Free energy of polydisperse hard rods on the square lattice

Each edge of the infinite square lattice is empty (0) or carries a bond (1). A vertex has Boltzmann weight 2 with no bond or one bond; 3 with two bonds in line; and is otherwise forbidden. Bound κ = lim Z^(1/N), where Z sums these weights on a rectangle of N vertices, with the outgoing edges free. The free energy per vertex is −kT ln κ.

Bounds are rounded outwards (lower ones down, upper ones up), and the gaps between them come from the printed numbers.

Let λₙ and μₙ be the growth factors of Z per row on an open strip and on a cylinder, with rows of n vertices. Building Z column by column instead uses a matrix S that is symmetric, because the weights are mirror symmetric. Rayleigh's principle for S, with half of a strip as trial vector, gives κ^(n−m) ≥ λₙ/λₘ for even m < n, and tr Sⁿ gives κⁿ ≤ μₙ for even n (Calkin–Wilf).

Each growth factor is the top eigenvalue of a transfer matrix T, in which a row stands for the n edges that lead to the next. Rows equivalent under spatial symmetry form one class. Entry (i, j) sums the weights of all rows of class j that can follow one of class i. Rows that are forbidden, or that nothing can follow, are left out.

With no vertices a row is one free edge, so λ₀ = 2.
Strip of 1, on 0, 1: T = [9 2; 2 3], so λ₁ = 6 + √13 ≈ 9.6056.
Strip of 2, on 00, 01, 11: T = [41 16 4; 8 16 6; 4 12 9] has the characteristic factor x³ − 66x² + 953x − 2312, so λ₂ ≈ 46.623.
Cylinder of 2, joined both ways round, on 00, 01, 11: T = [21 8 4; 4 10 6; 4 12 9] has the characteristic factor x³ − 40x² + 369x − 314, so μ₂ ≈ 26.544.
Strip of 3, on 000, 001, 010, 011, 101, 111: T = [187 72 32 32 8 8; 36 62 16 32 12 12; 32 32 48 48 8 12; 16 32 24 48 12 18; 8 24 8 24 18 18; 8 24 12 36 18 27] maps (48, 15, 15, 10, 6, 7) to (10960, 3374, 3348, 2286, 1338, 1581), so 1338/6 ≤ λ₃ ≤ 2286/10. Numerically, λ₃ ≈ 227.45.
Cylinder of 3, on 000, 001, 011, 111: T = [95 48 24 8; 16 40 32 12; 8 32 42 18; 8 36 54 27] maps (27, 10, 9, 11) to (3349, 1252, 1112, 1359), so 1359/11 ≤ μ₃ ≤ 1252/10. Numerically, μ₃ ≈ 124.16.
Strip of 4, on 0000, 0001, 0010, 0011, 0101, 0110, 0111, 1001, 1011, 1111: T = [853 328 288 144 64 64 64 32 32 16; 164 278 104 124 64 32 64 48 48 24; 144 104 280 140 80 96 96 16 40 24; 72 124 140 178 72 48 96 24 60 36; 32 64 80 72 88 48 96 24 60 36; 64 64 192 96 96 144 144 16 48 36; 32 64 96 96 96 72 144 24 72 54; 32 96 32 48 48 16 48 72 72 36; 16 48 40 60 60 24 72 36 90 54; 16 48 48 72 72 36 108 36 108 81] maps (48, 15, 15, 10, 6, 10, 7, 5, 4, 5) to (53464, 16546, 16544, 11320, 6636, 11348, 7878, 5548, 4602, 5493), so 5493/5 ≤ λ₄ ≤ 4602/4. Numerically, λ₄ ≈ 1113.2.
Cylinder of 4, on 0000, 0001, 0011, 0101, 0111, 1111: T = [433 288 128 32 64 16; 72 188 128 40 88 24; 32 128 136 48 120 36; 16 80 96 52 120 36; 16 88 120 60 162 54; 16 96 144 72 216 81] maps (39, 14, 11, 8, 10, 12) to (23415, 8336, 6552, 4848, 5924, 7260), so 5924/10 ≤ μ₄ ≤ 4848/8. Numerically, μ₄ ≈ 598.10.

Each eigenvalue lies between a Rayleigh quotient and the largest ratio (Tv)ᵢ/vᵢ of a positive vector (Collatz–Wielandt), and what follows uses those enclosures unrounded, or the exact values. The table skips some odd n, takes the best m, and gives the least gap so far in ln κ over the estimated entropy, Δ ≈ 0.79 per vertex.
n | m | κ ≥ | κ ≤ | gap/Δ | time
1 | 0 | 4.8027 | – | – | <0.01 s
2 | 0 | 4.8282 | 5.1522 | 8.2% | <0.01 s
3 | 2 | 4.8784 | – | 6.9% | <0.01 s
4 | 2 | 4.8863 | 4.9454 | 1.5% | <0.01 s
5 | 4 | 4.9041 | – | 1.1% | <0.01 s
6 | 4 | 4.9072 | 4.9245 | 0.45% | <0.01 s
8 | 6 | 4.9152 | 4.9209 | 0.15% | <0.01 s
10 | 8 | 4.9181 | 4.9201 | 0.051% | <0.01 s
12 | 10 | 4.91920 | 4.91984 | 0.016% | 0.02 s
14 | 12 | 4.91956 | 4.91979 | 0.0059% | 0.1 s
16 | 14 | 4.919699 | 4.919776 | 0.0020% | 0.4 s

Altogether 1.593247 ≤ ln κ ≤ 1.593264. With all weights raised to the powers 1 ∓ 0.01, μ₁₆ gives κ ≤ 4.880544 and κ ≤ 4.959351. As ln κ is convex in that power, chords to κ ≥ 4.919699 bound its slope, the mean log weight per vertex: 0.7990 ≤ ⟨ln w⟩ ≤ 0.8028. So the entropy has 0.7904 ≤ ln κ − ⟨ln w⟩ ≤ 0.7943.